Two-electron density-matrix bounds for H₂AsSeH, (8e, 8o)

The model geometry is Cs, with these bond lengths in Å: As–Se 2.38; As–H1, As–H2 1.52; Se–H3 1.47. Angles: H1–As–Se 95°, H3–Se–As 92°. Dihedral: H1–As–Se–H3 134°. H is the Coulomb Hamiltonian of 8 electrons in the 8 natural orbitals of a ¹A′ CASSCF/cc-pVDZ solution, with 31 inner orbitals (22 a′, 9 a″) kept full. This finite model is defined by its integrals in double precision, and its lower bounds say nothing about the continuum.

Orbitals (Cs labels; main atomic weights):
1 (a′): σ(As–H); As 4p 48%, H1/H2 1s 37%
2 (a′): σ(Se–H3); Se 4p 54%, H3 1s 34%
3 (a″): σ(As–H); H1/H2 1s 54%, As 4p 43%
4 (a′): σ(As–Se); Se 4p 53%, As 4p 35%
5 (a′): σ*(As–Se); Se 4p 43%, As 4p 40%
6 (a′): σ*(Se–H3); H3 1s 31%, Se 4p 23%, H1/H2 1s 18%
7 (a″): σ*(As–H); As 4p 51%, H1/H2 1s 45%
8 (a′): σ*(As–H, Se–H); H1/H2 1s 31%, As 4p 31%, Se 4p 13%

The determinant Φ with occupations |22220000⟩ lies at −4635.7339 hartree. E is H's lowest singlet eigenvalue, in millihartree (mEh) from there, and −E will be called the correlation energy. How closely does each positivity condition bound E, and what does it forbid?

Energy bounds are rounded outwards (lower ones down, upper ones up). The gaps and percentages that follow come from the printed numbers, and are rounded down where marked ≥.

⟨H⟩ is linear in the one- and two-electron density matrices (the moments), so its minimum under conditions that every state obeys is a lower bound, here certified in interval arithmetic. The minimizing moments are called the optimum. With annihilators a, occupations n = a†a and their total N, ⟨B†B⟩ ≥ 0 for any linear combination B of monomials aa (D), a†a† (Q) or a†a (G). For aaa (T1) or a†aa (T2), the three-electron terms cancel in ⟨B†B + BB†⟩ ≥ 0. The moments are spin-invariant, and obey the sum rules ⟨X(N − 8)⟩ = ⟨XS_z⟩ = 0 for X = 1 or a†a. So the 8 electrons form 10 singlet and 18 triplet pairs, as do the 8 holes. The 616 distinct moments fill blocks of these sizes.
operators | A′ | A″
D, Q, spin 0 | 24 | 12
D, Q, spin 1 | 16 | 12
G, spin 0 | 40 | 24
G, spin 1 | 40 | 24
T1, spin 1/2 | 94 | 74
T1, spin 3/2 | 26 | 30
T2, spin 1/2 | 288 | 224
T2, spin 3/2 | 120 | 104

H couples Φ by V = 82 mEh to a function with occupations |22202000⟩ that lies Δ = 772 above it, so those two alone reach about Δ/2 − √(V² + Δ²/4) = −8.6. Full CI (924 ¹A′ functions) gives a state Ψ with the leading weights |22220000⟩ 0.943, |22202000⟩ 0.011, |12120011⟩ 0.0057, |22020020⟩ 0.0055, |20220200⟩ 0.0041, |12120110⟩ 0.0034 and occupations 1.978, 1.971, 1.970, 1.965, 0.035, 0.029, 0.027, 0.025. Ψ proves E ≤ −63.1653 and is numerically exact, so a lower bound's gap to that is its own slack. Among cheaper upper bounds, CISD (87 functions) gives −60.5, CISDT (299 functions) gives −60.6 and CISDTQ (625 functions) gives −63.125.

In the ladder, Pauli caps each spin orbital at one electron. An eigenvalue is the least value of a condition's mean square over B with coefficients of norm 1, and the last column has those below −10⁻⁵ of the next two conditions, at each optimum.
conditions | E ≥ | gap | gap over −E | seconds | eigenvalues
D | −2958 | 2894.8347 | 4583% | 0.2 | Q −3.0, G −12
D+Pauli | −2204 | 2140.8347 | 3389% | 0.2 | Q −1.0, G −6.0
DQ | −174.1 | 110.9347 | 176% | 0.2 | G −1.1, T1 −0.31
DG | −69.07 | 5.9047 | 9.3% | 0.4 | Q −0.028, T1 −0.022
DQG | −67.62 | 4.4547 | 7.1% | 0.4 | T1 −0.0042, T2 −0.0098
DQG+T1 | −63.782 | 0.6167 | 0.98% | 0.9 | T2 −0.0026
DQG+T2 | −63.1941 | 0.0288 | 0.046% | 6.2 | –
DQG+T1+T2 | −63.1941 | 0.0288 | 0.046% | 7.1 | –

D alone lets orbital 1 [σ(As–H)] hold 3.96 electrons, and Pauli closes 26% of the D gap.

The D+Pauli optimum violates Q, for example on orbitals 1, 3 [σ(As–H)]. For B = a†₁↑a†₃↑, B†B = (1−n₁↑)(1−n₃↑) = 1 − n₁↑ − n₃↑ + n₁↑n₃↑ has the rounded mean 0.000 in Ψ, but −0.953 in that optimum. In all, Q closes 95% of the D+Pauli gap. Imposing this inequality alone gives E ≥ −2045, or 7.8% of the gain from Q. All of Q on these 2 orbitals gives E ≥ −1698, or 25% of that gain.

The DQ optimum violates G, for example on orbitals 4 [σ(As–Se)], 5 [σ*(As–Se)] and 7 [σ*(As–H)]. Take B₁ = a†₄↑a₇↓ and B₂ = a†₅↑a₇↓.
rounded mean of | Ψ | DQ
B₁†B₁ = (1−n₄↑)n₇↓ = n₇↓ − n₄↑n₇↓ | 0.001 | −0.017
B₂†B₂ = (1−n₅↑)n₇↓ = n₇↓ − n₅↑n₇↓ | 0.013 | −0.033
B₁†B₂ = −n₇↓a†₅↑a₄↑ | 0.000 | −0.126
The last column's −0.033 for B₂ is already impossible, and the cross term makes it worse. For B = B₁ + B₂, ⟨B†B⟩ = −0.017 − 0.033 − 2×0.126 = −0.302, against 0.014 in Ψ. In all, G closes 96% of the DQ gap. Imposing this 2×2 block alone gives E ≥ −173.6, or 0.5% of the gain from G. All of G on these 3 orbitals gives E ≥ −172.8, or 1.2% of that gain.

The DG optimum violates Q, for example on orbitals 2 [σ(Se–H3)], 4 [σ(As–Se)] and 5 [σ*(As–Se)]. Take B₁ = a†₅↑a†₅↓, B₂ = a†₄↑a†₄↓ and B₃ = a†₂↑a†₂↓.
rounded mean of | Ψ | DG
B₁†B₁ = (1−n₅↑)(1−n₅↓) = 1 − n₅↑ − n₅↓ + n₅↑n₅↓ | 0.9782 | 0.9776
B₂†B₂ = (1−n₄↑)(1−n₄↓) = 1 − n₄↑ − n₄↓ + n₄↑n₄↓ | 0.0134 | 0.0145
B₃†B₃ = (1−n₂↑)(1−n₂↓) = 1 − n₂↑ − n₂↓ + n₂↑n₂↓ | 0.0102 | 0.0103
B₁†B₂ = a₅↓a₅↑a†₄↑a†₄↓ = a†₄↑a†₄↓a₅↓a₅↑ | −0.1052 | −0.1172
B₁†B₃ = a₅↓a₅↑a†₂↑a†₂↓ = a†₂↑a†₂↓a₅↓a₅↑ | −0.0281 | −0.0385
B₂†B₃ = a₄↓a₄↑a†₂↑a†₂↓ = a†₂↑a†₂↓a₄↓a₄↑ | 0.0037 | −0.0035
For B = B₁ + 6B₂ + 4B₃, the last column gives ⟨B†B⟩ = 0.9776 + 36×0.0145 + 16×0.0103 − 12×0.1172 − 8×0.0385 − 48×0.0035 = −0.2180, against 0.3142 in Ψ. In all, Q closes 25% of the DG gap. Imposing this 3×3 block alone gives E ≥ −69.03, or 2.8% of the gain from Q. All of Q on these 3 orbitals gives E ≥ −69.02, or 3.4% of that gain.

The DQG optimum violates T1, for example on orbitals 3 [σ(As–H)], 6 [σ*(Se–H3)], 7 [σ*(As–H)] and 8 [σ*(As–H, Se–H)]. Take B₁ = a₇↑a₆↑a₃↑ and B₂ = a₈↑a₇↑a₃↑ (braces are anticommutators).
rounded mean of | Ψ | DQG
{B₁†, B₁} = n₃↑n₆↑n₇↑ + (1−n₃↑)(1−n₆↑)(1−n₇↑) = 1 − n₃↑ − n₆↑ − n₇↑ + n₃↑n₆↑ + n₃↑n₇↑ + n₆↑n₇↑ | 0.0041 | 0.0034
{B₂†, B₂} = n₃↑n₇↑n₈↑ + (1−n₃↑)(1−n₇↑)(1−n₈↑) | 0.0023 | 0.0015
{B₁†, B₂} = −[n₃↑n₇↑ − (1−n₃↑)(1−n₇↑)]a†₆↑a₈↑ = (1 − n₃↑ − n₇↑)a†₆↑a₈↑ | −0.0029 | −0.0029
In the last column the cross term's size exceeds the Cauchy–Schwarz limit √(0.0034×0.0015) = 0.0023. For B = B₁ + B₂, ⟨B†B + BB†⟩ = 0.0034 + 0.0015 − 2×0.0029 = −0.0009, against 0.0006 in Ψ. In all, T1 closes 86% of the DQG gap. Imposing this 2×2 block alone gains next to nothing. All of T1 on these 4 orbitals gives E ≥ −67.55, or 1.8% of the gain from T1.

The DQG optimum violates T2, for example on orbitals 1, 3 [σ(As–H)], 6 [σ*(Se–H3)], 7 [σ*(As–H)] and 8 [σ*(As–H, Se–H)]. Take B₁ = a†₁↓a₆↑a₃↑, B₂ = a†₁↓a₈↑a₃↑ and B₃ = a†₃↓a₇↑a₃↑.
rounded mean of | Ψ | DQG
{B₁†, B₁} = (1−n₁↓)n₃↑n₆↑ + n₁↓(1−n₃↑)(1−n₆↑) = n₁↓ − n₁↓n₃↑ − n₁↓n₆↑ + n₃↑n₆↑ | 0.0105 | 0.0116
{B₂†, B₂} = (1−n₁↓)n₃↑n₈↑ + n₁↓(1−n₃↑)(1−n₈↑) | 0.0100 | 0.0110
{B₃†, B₃} = n₃↑(1−n₃↓)n₇↑ + (1−n₃↑)n₃↓(1−n₇↑) | 0.0061 | 0.0036
{B₁†, B₂} = [(1−n₁↓)n₃↑ − n₁↓(1−n₃↑)]a†₆↑a₈↑ = −(n₁↓ − n₃↑)a†₆↑a₈↑ | 0.0006 | 0.0002
{B₁†, B₃} = −[n₃↑ + (1−n₃↑)]a†₃↓a†₆↑a₇↑a₁↓ = −a†₃↓a†₆↑a₇↑a₁↓ | −0.0041 | −0.0047
{B₂†, B₃} = −[n₃↑ + (1−n₃↑)]a†₃↓a†₈↑a₇↑a₁↓ = −a†₃↓a†₈↑a₇↑a₁↓ | 0.0054 | 0.0057
For B = B₁ − B₂ + 2B₃, the last column gives ⟨B†B + BB†⟩ = 0.0116 + 0.0110 + 4×0.0036 − 2×0.0002 − 4×0.0047 − 4×0.0057 = −0.0050, against 0.0057 in Ψ. In all, T2 closes 99.4% of the DQG gap. Imposing this 3×3 block alone gives E ≥ −67.59, or 0.7% of the gain from T2. All of T2 on these 5 orbitals gives E ≥ −67.15, or 11% of that gain.

T2 closes 95% of the DQG+T1 gap. Its eigenvalue −0.0026 at that optimum belongs to B = 0.37 n₂↓a₂↑ − 0.27 n₆↓a₂↑ − 0.26 n₆↑a₂↑ − 0.24 a†₆↓a₈↓a₂↑ − 0.23 a†₆↑a₈↑a₂↑ + …

The optima's moments, here and above, are uncertified. In this selection, n with no arrow counts both spins, and S is an orbital's spin.
rounded mean of | Ψ | DQG+T1+T2 | DQG+T1 | DQG | DQ
n₁ | 1.978 | 1.978 | 1.978 | 1.975 | 1.713
n₂ | 1.971 | 1.971 | 1.970 | 1.970 | 1.403
n₃ | 1.970 | 1.970 | 1.969 | 1.970 | 1.734
n₄ | 1.965 | 1.965 | 1.964 | 1.961 | 1.561
n₅ | 0.035 | 0.035 | 0.037 | 0.039 | 0.474
n₆ | 0.029 | 0.029 | 0.029 | 0.030 | 0.503
n₇ | 0.027 | 0.027 | 0.027 | 0.030 | 0.265
n₈ | 0.025 | 0.025 | 0.025 | 0.026 | 0.347
a†₅↑a†₅↓a₄↓a₄↑ | −0.105 | −0.105 | −0.106 | −0.113 | −0.259
a†₇↑a†₇↓a₃↓a₃↑ | −0.075 | −0.075 | −0.075 | −0.087 | −0.108
a†₆↑a†₆↓a₂↓a₂↑ | −0.065 | −0.065 | −0.064 | −0.072 | 0.043
S₁·S₃ | −0.007 | −0.007 | −0.007 | −0.005 | −0.009
S₇·S₈ | −0.005 | −0.005 | −0.006 | −0.003 | −0.019

So −63.1941 ≤ E ≤ −63.1653. CISD provably holds at least 60.5/67.62 ≥ 89.4% of the correlation energy by DQG, and 60.5/63.1941 ≥ 95.7% by DQG+T1+T2.